The double occupancy of N4 in 1,4-dihydropyrazine from density matrices under an energy cap

1,4-Dihydropyrazine, C₄H₆N₂, is the planar ring NH–CH–CH–NH–CH–CH, numbered 1 to 6 in that order. The ring atoms lie on a circle in the yz plane, with z pointing from its centre to N1 and numbers increasing from +z towards +y, and outside bonds are radial. Its bonds, and their symmetric copies, are N1–C2 = 1.41, C2–C3 = 1.35, N–H = 1.01 and C–H = 1.09 Å. Ĥ is the Coulomb Hamiltonian of 8 π electrons (36 more are frozen) in 6 orbitals: π₁² π₂² π₃² π₄² of Hartree–Fock (RHF) in cc-pVDZ, and the 2 virtual π combinations closest to the STO-3G space. Its rounded integrals define a finite-basis problem, not the continuum one. Energies are in mEh, with totals counted from E(RHF) = −263.808 Eh. The Fock levels are π₁ −551 (25% each on N1 and N4), π₂ −456 (42% each on N1 and N4), π₃ −362, π₄ −208 (25% each on N1 and N4), π₅ 277 and π₆ 390. Percentages are uncertified weights of orbitals on atoms and, below, of vectors in excitations i → a of the RHF determinant (only the largest are listed).

ψ is the lowest of 33 ¹Ag states (in D₂h), and A is the double occupancy of N4, n↑n↓ in its atomic π orbital, averaged over its D₂h images. Operators are projected on these states. Atomic orbitals are the valence STO-3G functions, projected on the active orbitals and Löwdin-orthogonalized. Enclose ⟨A⟩ in ψ by semidefinite programs over the 117 elements of the one- and two-electron density matrices, given the electron number N, the spin S and an upper bound U on the energy. Bounds are rounded outwards. Widths are taken from the printed bounds; other table entries, intermediate steps and diagnostics use unrounded values.

On the ¹Ag states, verified factorizations give A₋ = 0 ≤ A ≤ A₊ = 1. Every state has ⟨O†O⟩ ≥ 0 for O ~ aa (D), a†a† (Q) and a†a (G), and ⟨O†O + OO†⟩ ≥ 0 for aaa (T1) and a†aa (T2). For O ~ a†a that keep its spin and spatial symmetry, the eigenstate ψ also obeys 2 Brillouin equations ⟨[Ĥ, O]⟩ = 0 (B) and, being the lowest, stability, ⟨[O†, [Ĥ, O]]⟩ ≥ 0 (St). So ⟨A⟩ lies between the extremes of A over all density matrices that pass these tests and have ⟨Ĥ⟩ ≤ U; no gap is needed. With U = −52.52, from full CI, verified dual solutions give these intervals, whose widths are in units of 0.00532, the distance from RHF's 0.84902 to the uncertified true 0.84370:
conditions | largest block | seconds | energy ≥ | ⟨A⟩ | width
D and occupations ≤ 2 | 8 | 0.079 | −2637 | [A₋, 2.50] | 470
DQ | 8 | 0.11 | −90 | [0.59, 0.93] | 64
DQG | 10 | 0.18 | −53.40 | [0.820, 0.860] | 7.5
DQG + B | 10 | 0.17 | −53.40 | [0.832, 0.849] | 3.2
DQG + T1 + T2 | 56 | 1.7 | −52.543 | [0.8405, 0.8467] | 1.2
DQG + T1 + T2 + B | 56 | 1.6 | −52.543 | [0.8425, 0.8447] | 0.41

B removes 57% of the DQG width. It cannot raise the energy bound, since the relaxed set is closed under orbital rotations. T1 and T2 take the distance from that bound to U from 0.88 to 0.023, for which a square-root law predicts a width of 0.04×√(0.023/0.88) ≈ 0.0065; it is 0.0062. Keeping occupations between 0 and 2, DQG + B gives [0.829, 0.849] without D, [0.72, 0.86] without Q and [0.65, 0.87] without G.

On states of this N and S, with the squares O†O sorted by O's spin, the DQG certificates read, with rounded multipliers, A − 0.820 ⪰ 0.0120(U − Ĥ) + squares, whose mean in ψ includes 37% from singlet G, 35% from triplet G and 12% from singlet Q; and 0.860 − A ⪰ 0.0108(U − Ĥ) + squares, whose mean in ψ includes 36% from singlet G, 28% from triplet G and 18% from singlet Q. DQG's extreme one-electron density matrices (uncertified) differ most in:
element | at the minimum | in ψ | at the maximum
π₂–π₆ | 0.059 | 0.004 | −0.042
π₄ | 1.940 | 1.944 | 1.945
π₁–π₄ | 0.024 | 0.027 | 0.028
π₆ | 0.065 | 0.061 | 0.062
The minimum has |⟨[Ĥ, O]⟩| = 59 for the rotation of π₂ into π₆, and a violated doublet T2 condition, led by a†(π₅) a(π₆) a(π₃). The maximum has |⟨[Ĥ, O]⟩| = 60 for the rotation of π₂ into π₆, and a violated doublet T2 condition, led by a†(π₅) a(π₆) a(π₃).

Looser caps give these intervals, beside the extremes over genuine states under the same cap:
cap U | all ¹Ag states (uncertified) | DQG | DQG + B | DQG + B + St
none | – | [A₋, A₊] | [A₋, A₊] | [A₋, A₊]
0 (RHF) | [0.67, 0.96] | [0.65, 0.97] | [0.73, 0.89] | [0.73, 0.88]
−50.8 (CISD) | [0.816, 0.870] | [0.804, 0.874] | [0.825, 0.853] | [0.825, 0.853]
−52.52 (full CI) | [0.8421, 0.8453] | [0.820, 0.860] | [0.832, 0.849] | [0.832, 0.849]

Under the RHF and CISD caps, DQG + B gives a narrower interval than perfect knowledge of which density matrices belong to states would. The RHF value, 0.84902, is first excluded by DQG + B, and DQG + T1 + T2 + B proves that correlation in this space lowers ⟨A⟩ by 0.0043 to 0.0066.